Three-index conditions on a few orbitals: the pentalene radical anion (C₈H₆⁻), (9e, 8o)

The model geometry is planar D2h, with these bond lengths in Å: C1–C2, C1–C8, C4–C5, C5–C6 1.40; C2–C3, C3–C4, C6–C7, C7–C8 1.41; C3–C7 1.42; C1–H1, C5–H4 1.08; C2–H2, C4–H3, C6–H5, C8–H6 1.08. Angles: C1–C2–C3 107°, H2–C2–C3 127°. H is the Coulomb Hamiltonian of 9 electrons in the 8 natural orbitals of a ²Au CASSCF/6-31G solution, with 23 inner orbitals (8 ag, 4 b₃g, 6 b₁u, 5 b₂u) kept full. This finite model is defined by its integrals in double precision, and its lower bounds say nothing about the continuum.

Orbitals (D2h labels; main atomic weights):
1 (b₃u): π(C–C); C3/C7 2p 70%, C2/C4/C6/C8 2p 28%
2 (b₂g): π(C–C); C2/C4/C6/C8 2p 51%, C1/C5 2p 49%
3 (b₁g): π(C–C); C2/C4/C6/C8 2p 67%, C3/C7 2p 32%
4 (b₃u): π(C–C); C1/C5 2p 67%, C2/C4/C6/C8 2p 17%
5 (au): nonbonding π; C2/C4/C6/C8 2p 98%
6 (b₂g): π*(C–C); C1/C5 2p 50%, C2/C4/C6/C8 2p 49%
7 (b₁g): π*(C–C); C3/C7 2p 66%, C2/C4/C6/C8 2p 32%
8 (b₃u): π*(C–C); C2/C4/C6/C8 2p 54%, C1/C5 2p 30%

The determinant Φ with occupations |22221000⟩ and unpaired spins up lies at −306.2187 hartree. E is H's lowest doublet eigenvalue, in millihartree (mEh) from there, and −E will be called the correlation energy. On which orbitals must T1 and T2′ be imposed to mend the DQG lower bound?

Energy bounds are rounded outwards (lower ones down, upper ones up). The gaps and percentages that follow come from the printed numbers.

⟨H⟩ is linear in the one- and two-electron density matrices (the moments), so its minimum under conditions that every state obeys is a lower bound, here certified in interval arithmetic. The minimizing moments are called the optimum. With annihilators a, occupations n = a†a and their total N, ⟨B†B⟩ ≥ 0 for any linear combination B of monomials aa (D), a†a† (Q) or a†a (G). For aaa (T1) or a†aa (T2), the three-electron terms cancel in ⟨B†B + BB†⟩ ≥ 0. T2′ is ⟨B†B + CC†⟩ ≥ 0, where C is of type a†aa and B adds single annihilators to it. With S_z = S = 1/2, the sum rules are ⟨X(N↑ − 5)⟩ = ⟨X(N↓ − 4)⟩ = ⟨XS₊⟩ = 0 for X = 1 or a†a.

Full CI (582 ²Au functions) gives a state Ψ with the leading weights |22221000⟩ 0.869, |21221100⟩ 0.018, |22121010⟩ 0.018, |21211101⟩ 0.013, |22201200⟩ 0.010, |22211001⟩ 0.0065 and occupations 1.975, 1.940, 1.939, 1.932, 1.005, 0.088, 0.062, 0.058. Another doublet lies only about 47 mEh higher, so an optimum may resemble a mixture of states more than Ψ. Ψ proves E ≤ −90.986 and is numerically exact, so a lower bound's gap to that is its own slack. DQG gives E ≥ −114.7 in 0.5 s, a gap of 23.714 mEh, or 26% of the correlation energy.

Restricted to k orbitals, T1 and T2′ are matrices with one row for each operator, or C(2k,3) + 2k C(2k,2) + 2k rows. The DQG optimum, with (uncertified) occupations 1.955, 1.928, 1.913, 1.875, 1.062, 0.121, 0.074, 0.072, violates them by over 10⁻⁵ on 0 of the 28 pairs, 15 of the 56 triples and 61 of the 70 quadruples of orbitals. An eigenvalue is the least value of a condition's mean square over B with coefficients of norm 1. Each line below adds the conditions on one of the most violated sets to DQG, or on all sets of a size at once, as separate matrices.
orbitals | rows | lowest eigenvalue | E ≥ | DQG gap closed
{2,4,6} | 116 | −0.0062 | −114.6 | 0.4%
{3,5,7} | 116 | −0.0061 | −114.6 | 0.4%
{3,4,6} | 116 | −0.0054 | −114.7 | 0%
{3,4,7,8} | 288 | −0.010 | −114.5 | 0.8%
{2,3,4,6} | 288 | −0.0095 | −114.5 | 0.8%
{2,4,6,8} | 288 | −0.0087 | −114.3 | 1.7%
{3,5,6,8} | 288 | −0.0085 | −114.6 | 0.4%
all pairs | 896 | – | −114.7 | 0%
all triples | 6496 | – | −114.4 | 1.3%

Now grow the best of those quadruples, 2, 4 [π(C–C)] and 6, 8 [π*(C–C)], by adding each time the orbital that exposes the lowest eigenvalue. The DQG optimum violates T1 on the set. Take B₁ = a₆↓a₂↓a₂↑ and B₂ = a₆↓a₄↓a₄↑ (braces are anticommutators).
rounded mean of | Ψ | DQG
{B₁†, B₁} = n₂↑n₂↓n₆↓ + (1−n₂↑)(1−n₂↓)(1−n₆↓) = 1 − n₂↑ − n₂↓ − n₆↓ + n₂↑n₂↓ + n₂↑n₆↓ + n₂↓n₆↓ | 0.020 | 0.021
{B₂†, B₂} = n₄↑n₄↓n₆↓ + (1−n₄↑)(1−n₄↓)(1−n₆↓) | 0.017 | 0.001
{B₁†, B₂} = [n₆↓ + (1−n₆↓)]a†₂↑a†₂↓a₄↓a₄↑ = a†₂↑a†₂↓a₄↓a₄↑ | 0.009 | 0.011
In the last column the cross term's size exceeds the Cauchy–Schwarz limit √(0.021×0.001) = 0.005. For B = B₁ − 2B₂, ⟨B†B + BB†⟩ = 0.021 + 4×0.001 − 4×0.011 = −0.019, against 0.052 in Ψ.
The DQG optimum violates T2′ on the set. Take B₁ = a†₆↑a₆↓a₂↓ and B₂ = a†₈↑a₆↓a₄↓.
rounded mean of | Ψ | DQG
{B₁†, B₁} = n₂↓(1−n₆↑)n₆↓ + (1−n₂↓)n₆↑(1−n₆↓) = n₆↑ − n₂↓n₆↑ + n₂↓n₆↓ − n₆↑n₆↓ | 0.0273 | 0.0215
{B₂†, B₂} = n₄↓n₆↓(1−n₈↑) + (1−n₄↓)(1−n₆↓)n₈↑ | 0.0188 | 0.0031
{B₁†, B₂} = −[n₆↓ + (1−n₆↓)]a†₂↓a†₈↑a₆↑a₄↓ = −a†₂↓a†₈↑a₆↑a₄↓ | 0.0142 | 0.0115
In the last column the cross term's size exceeds the Cauchy–Schwarz limit √(0.0215×0.0031) = 0.0082. For B = B₁ − 2B₂, ⟨B†B + BB†⟩ = 0.0215 + 4×0.0031 − 4×0.0115 = −0.0121, against 0.0457 in Ψ. With 288 rows on {2,4,6,8} (0.6 s), E ≥ −114.3: 1.7% of the DQG gap is closed.

Adding orbital 1, 3, 5 or 7 would expose an eigenvalue of −0.0074, −0.0081, −0.0074 or −0.0045, so 3 [π(C–C)] is next. The previous optimum violates T1 on the enlarged set. Take B₁ = a₈↓a₃↓a₂↑ and B₂ = a₆↓a₄↑a₃↓.
rounded mean of | Ψ | optimum
{B₁†, B₁} = n₂↑n₃↓n₈↓ + (1−n₂↑)(1−n₃↓)(1−n₈↓) = 1 − n₂↑ − n₃↓ − n₈↓ + n₂↑n₃↓ + n₂↑n₈↓ + n₃↓n₈↓ | 0.013 | 0.011
{B₂†, B₂} = n₃↓n₄↑n₆↓ + (1−n₃↓)(1−n₄↑)(1−n₆↓) | 0.012 | 0.000
{B₁†, B₂} = −[n₃↓ + (1−n₃↓)]a†₂↑a†₈↓a₆↓a₄↑ = −a†₂↑a†₈↓a₆↓a₄↑ | 0.007 | 0.007
In the last column B₂ has a mean square of about zero, which by Cauchy–Schwarz leaves no room for such a cross term. For B = B₁ − 2B₂, ⟨B†B + BB†⟩ = 0.011 + 4×0.000 − 4×0.007 = −0.017, against 0.033 in Ψ.
The previous optimum violates T2′ on the enlarged set. Take B₁ = a†₆↑a₃↓a₂↓, B₂ = a†₈↑a₈↓a₃↓ and B₃ = a†₆↑a₆↓a₃↓.
rounded mean of | Ψ | optimum
{B₁†, B₁} = n₂↓n₃↓(1−n₆↑) + (1−n₂↓)(1−n₃↓)n₆↑ = n₆↑ + n₂↓n₃↓ − n₂↓n₆↑ − n₃↓n₆↑ | 0.8998 | 0.8772
{B₂†, B₂} = n₃↓(1−n₈↑)n₈↓ + (1−n₃↓)n₈↑(1−n₈↓) | 0.0167 | 0.0228
{B₃†, B₃} = n₃↓(1−n₆↑)n₆↓ + (1−n₃↓)n₆↑(1−n₆↓) | 0.0149 | 0.0045
{B₁†, B₂} = −[n₃↓ + (1−n₃↓)]a†₂↓a†₈↑a₈↓a₆↑ = −a†₂↓a†₈↑a₈↓a₆↑ | 0.0025 | 0.0008
{B₁†, B₃} = −[n₃↓(1−n₆↑) − (1−n₃↓)n₆↑]a†₂↓a₆↓ = −(n₃↓ − n₆↑)a†₂↓a₆↓ | −0.0550 | −0.0478
{B₂†, B₃} = [n₃↓ + (1−n₃↓)]a†₆↑a†₈↓a₈↑a₆↓ = a†₆↑a†₈↓a₈↑a₆↓ | −0.0085 | −0.0075
For B = B₁ + 5B₂ + 15B₃, the last column gives ⟨B†B + BB†⟩ = 0.8772 + 25×0.0228 + 225×0.0045 + 10×0.0008 − 30×0.0478 − 150×0.0075 = −0.0913, against 1.7698 in Ψ. With 580 rows on {2,3,4,6,8} (0.8 s), E ≥ −114.0: 3.0% of the DQG gap is closed.

Adding orbital 1, 5 or 7 would expose an eigenvalue of −0.0077, −0.015 or −0.010, so 5 [nonbonding π] is next. The previous optimum violates T1 on the enlarged set. Take B₁ = a₆↓a₃↓a₂↓, B₂ = a₈↓a₅↓a₂↓ and B₃ = a₆↓a₅↓a₄↓.
rounded mean of | Ψ | optimum
{B₁†, B₁} = n₂↓n₃↓n₆↓ + (1−n₂↓)(1−n₃↓)(1−n₆↓) = 1 − n₂↓ − n₃↓ − n₆↓ + n₂↓n₃↓ + n₂↓n₆↓ + n₃↓n₆↓ | 0.0151 | 0.0150
{B₂†, B₂} = n₂↓n₅↓n₈↓ + (1−n₂↓)(1−n₅↓)(1−n₈↓) | 0.0145 | 0.0102
{B₃†, B₃} = n₄↓n₅↓n₆↓ + (1−n₄↓)(1−n₅↓)(1−n₆↓) | 0.0128 | 0.0059
{B₁†, B₂} = [n₂↓ + (1−n₂↓)]a†₃↓a†₆↓a₈↓a₅↓ = a†₃↓a†₆↓a₈↓a₅↓ | 0.0026 | 0.0028
{B₁†, B₃} = [n₆↓ + (1−n₆↓)]a†₂↓a†₃↓a₅↓a₄↓ = a†₂↓a†₃↓a₅↓a₄↓ | −0.0007 | 0.0109
{B₂†, B₃} = [n₅↓ + (1−n₅↓)]a†₂↓a†₈↓a₆↓a₄↓ = a†₂↓a†₈↓a₆↓a₄↓ | −0.0095 | −0.0099
For B = B₁ − B₂ − B₃, the last column gives ⟨B†B + BB†⟩ = 0.0150 + 0.0102 + 0.0059 − 2×0.0028 − 2×0.0109 − 2×0.0099 = −0.0161, against 0.0196 in Ψ.
The previous optimum violates T2′ on the enlarged set. Take B₁ = a†₈↑a₄↓a₃↓, B₂ = a†₆↑a₈↓a₅↓ and B₃ = a†₈↑a₆↓a₅↓, with {B₁†, B₂} = 0.
rounded mean of | Ψ | optimum
{B₁†, B₁} = n₃↓n₄↓(1−n₈↑) + (1−n₃↓)(1−n₄↓)n₈↑ = n₈↑ + n₃↓n₄↓ − n₃↓n₈↑ − n₄↓n₈↑ | 0.9120 | 0.8848
{B₂†, B₂} = n₅↓(1−n₆↑)n₈↓ + (1−n₅↓)n₆↑(1−n₈↓) | 0.0263 | 0.0351
{B₃†, B₃} = n₅↓n₆↓(1−n₈↑) + (1−n₅↓)(1−n₆↓)n₈↑ | 0.0168 | 0.0049
{B₁†, B₃} = [(1−n₈↑) + n₈↑]a†₃↓a†₄↓a₆↓a₅↓ = a†₃↓a†₄↓a₆↓a₅↓ | 0.0530 | 0.0706
{B₂†, B₃} = −[n₅↓ + (1−n₅↓)]a†₈↑a†₈↓a₆↓a₆↑ = −a†₈↑a†₈↓a₆↓a₆↑ | −0.0092 | −0.0104
For B = B₁ − 2B₂ − 9B₃, the last column gives ⟨B†B + BB†⟩ = 0.8848 + 4×0.0351 + 81×0.0049 − 18×0.0706 − 36×0.0104 = −0.2231, against 1.0928 in Ψ. With 1,024 rows on {2,3,4,5,6,8} (1.1 s), E ≥ −111.2: 15% of the DQG gap is closed.

Adding orbital 1 or 7 would expose an eigenvalue of −0.013 or −0.020, so 7 [π*(C–C)] is next. With 1,652 rows on {2,3,4,5,6,7,8} (3.4 s), E ≥ −104.71: 42% of the DQG gap is closed.

Orbital 1 [π(C–C)] comes last. With 2,496 rows on {1,2,3,4,5,6,7,8} (8.1 s), E ≥ −92.058: 95% of the DQG gap is closed, and 1.072 mEh (1.2% of the correlation energy) is left.